An electron in a nanocrystal of cubic symmetry with 30 facets

In nm, the crystal is cut out by x ≤ 4 and 2x + y + z ≤ 9, with their images under every permutation and sign change of x, y and z. Bound the lowest eigenvalue λ of the continuum −∇² with hard walls, and the confinement energy 38.1λ/m meV for an effective mass of m = 0.1 electron masses.

Bounds are rounded outwards (lower ones down, upper ones up). Gaps, percentages and energies in meV come from the printed bounds.

facet | copies | corners | area | distance from (0, 0, 0) | copies×area/distance
x = 4 | 6 | (4, 0, −1), (4, 1, 0), (4, 0, 1), (4, −1, 0) | 2 | 4 | 3
2x + y + z = 9 | 24 | (4, 0, 1), (4, 1, 0), (3, 3, 0), (9/4, 9/4, 9/4), (3, 0, 3) | 25√6/8 | 3√6/2 | 50

The volume is 16 + 225 = 241, and a ball of that volume has a lower level (Faber–Krahn), so λ ≥ 0.6622. A trial state that is constant on scaled copies of the surface gives λ ≤ π²Σ(area/distance)/(3×volume) ≈ π²×53.000/(3×241.00), at most 0.7235.

The section at height z or −z has the area S = 52 − 8z − 4z²/3 for 0 ≤ z ≤ 1, 54 − 12z + 2z²/3 for 1 ≤ z ≤ 9/4, 36z − 10z² for 9/4 ≤ z ≤ 3 and 162 − 72z + 8z² for 3 ≤ z ≤ 4. By Faber–Krahn in the plane it costs at least V = (2.4048255…)²π/S, so the lowest level of −f″ + Vf is a lower bound. With each slab's least V, integrate −f″ + Vf = 0.605f downwards from f(4) = 0:

down to z | largest S | V ≥ | −f′/f
3.75 | 4.500 | 4.03 | 4.28
3.5 | 8.000 | 2.27 | 2.30
3.25 | 12.50 | 1.45 | 1.60
3 | 18.00 | 1.00 | 1.22
2.75 | 23.38 | 0.777 | 0.967
2.5 | 27.50 | 0.660 | 0.790
2.25 | 30.38 | 0.598 | 0.658
2 | 32.67 | 0.556 | 0.555
1.75 | 35.04 | 0.518 | 0.468
1.5 | 37.50 | 0.484 | 0.392
1.25 | 40.04 | 0.453 | 0.322
1 | 42.67 | 0.425 | 0.256
0.75 | 45.25 | 0.401 | 0.192
0.5 | 47.67 | 0.381 | 0.130
0.25 | 49.92 | 0.363 | 0.067
0 | 52.00 | 0.349 | 0.0025

With no node and f still growing at the middle, λ ≥ 0.605. Among states even under x → −x, y → −y and z → −z, Liu's Crouzeix–Raviart bound (9630 faces) puts the first two levels above 0.643 and 1.92. Given the second, Lehmann–Goerisch turns each Ritz upper bound into a lower one, here with polynomials on 72 tetrahedra:

degree | functions | lower | upper | gap/upper | time
2 | 115 | 0.6698 | 0.6798 | 1.5% | 20 ms
3 | 366 | 0.67311 | 0.67391 | 0.12% | 50 ms
4 | 842 | 0.67336 | 0.67359 | 0.034% | 0.1 s
6 | 2757 | 0.673453 | 0.673488 | 0.0052% | 0.5 s

With 0.673453 ≤ λ ≤ 0.673488, the energy is 256.585 to 256.599 meV, of which Faber–Krahn proves 98% and the slices 90%. The lowest level that is odd under x → −x lies in [1.37573, 1.37634], by the same method, so it is 267.55 to 267.80 meV higher.